How low can the lattice energy of rigid-ion RbNaO be, over all crystal structures?

Ions are modelled as classical hard spheres with central point charges: Rb⁺ of radius 1.5 Å, Na⁺ of radius 1 Å and O²⁻ of radius 1.4 Å. Two ions that don't overlap have the energy Z_i Z_j/r, with r in Å, so the unit is e²/(4πε₀ Å), about 14.4 eV. The radii only define a model, which needn't reproduce a real compound. Bound E₀, the infimum of the Ewald energy per formula unit over all periodic arrangements with the composition RbNaO, at any density and with any cell.

Bounds are rounded outwards (lower ones down, upper ones up), and the separate crystals' energies up. Gaps come from the printed bounds, as does the final percentage saved, which is rounded up.

Onsager spreads each charge over its ion's surface. By Newton's theorem no pair energy changes, and the total with the self-energies Z²/(2R) is a nonnegative field energy. So E₀ ≥ −(1/1.5 + 1/1 + 4/1.4)/2 ≈ −(0.6667 + 1 + 2.8571)/2 ≥ −2.262. Shells of like sign may overlap, since that only lowers their repulsion. So the cations' shells can grow by δ if the anions' shrink by δ. The best δ solves 1/(1.5 + δ)² + 1/(1 + δ)² = 4/(1.4 − δ)², and δ = −0.11 gives E₀ ≥ −(1/1.39 + 1/0.89 + 4/1.51)/2 ≈ −(0.71942 + 1.1236 + 2.64901)/2 ≥ −2.247.

The contact distances are Rb–Rb 3, Rb–Na 2.5, Rb–O 2.9, Na–Na 2, Na–O 2.4, O–O 2.8, and the radius ratios are 1.07 and 0.71. Each structure type (or its antitype) below has its free parameters tuned within a range and is shrunk until ions touch. Only the nearest shells are listed.
type | O around Rb | O around Na | touching, to 0.5% | volume (Å³) | E, at most
PbFCl (c/a = 1.7) | 5 at 2.90, 1 at 3.72 | 4 at 2.40, 8 at 4.57 | Rb–O, Na–O | 50.2 | −1.9371
half-Heusler | 4 at 2.90, 12 at 5.55 | 4 at 2.90, 12 at 5.55 | Rb–O | 75.1 | −1.7375
The first is P4/nmm (origin choice 1) with a = 3.892 and c/a = 1.703, O at (0, 1/2, 0.212), Na at (0, 0, 0), Rb at (0, 1/2, 0.65). Separate crystals, (1/2) Rb₂O (fluorite type, −1.73751 each) + (1/2) Na₂O (fluorite type, −2.09949 each), give −1.9185.
The PbFCl type lies 0.3099 above the better smearing bound. No shells overlap in it, so all of that is field energy.

More generally, replace each pair energy by a smooth h_ij(r) that is no larger beyond contact. If the matrix of Fourier transforms ĥ_ij(k) is positive semidefinite, the sum of h over all pairs and self-pairs is a sum of squares over k, so E₀ ≥ −[h_RbRb(0) + h_NaNa(0) + h_OO(0)]/2. A semidefinite program takes h_ij as a Gaussian-smoothed pair energy plus a polynomial in r² times a Gaussian, and interval arithmetic verifies it. Its dual is the relaxed optimum, a set of neighbour shells (uncertified, and counted only above 0.02 neighbours) that no crystal need have. Gaps are relative to the best lattice energy found.
method | O touching Rb | O touching Na | h_RbRb(0), h_NaNa(0), h_OO(0) | lower bound | gap | seconds (per Gaussian width)
ionic radii | – | – | 0.667, 1.000, 2.857 | −2.262 | 17% | –
shifted radii | – | – | 0.71942, 1.12360, 2.64901 | −2.247 | 16% | –
degree 3 | 5.24 | 7.96 | 0.648, 1.013, 2.498 | −2.080 | 7.4% | 0.4
degree 7 | 4.25 | 6.75 | 0.632, 0.976, 2.437 | −2.0225 | 4.4% | 0.8
degree 15 | 4.13 | 6.64 | 0.6264, 0.9732, 2.4333 | −2.0165 | 4.1% | 1.2
degree 23 | 4.13 | 6.64 | 0.6263, 0.9733, 2.4331 | −2.0164 | 4.1% | 2.7
So −2.0164 ≤ E₀ ≤ −1.9371.

nearest shells | relaxed optimum | PbFCl type
Rb around Rb | 4.75 at 5.19, 8.39 at 5.98 | 4 at 3.40, 4 at 3.89
Na around Rb | 5.5 at 3.04, 9.2 at 4.52 | 4 at 3.03, 4 at 4.73
O around Rb | 4.13 at 2.90, 8.85 at 5.12 | 5 at 2.90, 1 at 3.72
Na around Na | 5.69 at 2.36, 13.2 at 3.91 | 4 at 2.75, 4 at 3.89
O around Na | 6.64 at 2.40, 15 at 4.49 | 4 at 2.40, 8 at 4.57
O around O | 12.2 at 3.77, 7.67 at 5.56 | 8 at 3.89–3.93, 4 at 4.71
Without the hard cores between like charges, the gap grows by less than a hundredth of itself.

So forming RbNaO from the separate crystals above can save at most 5.2% of their lattice energy.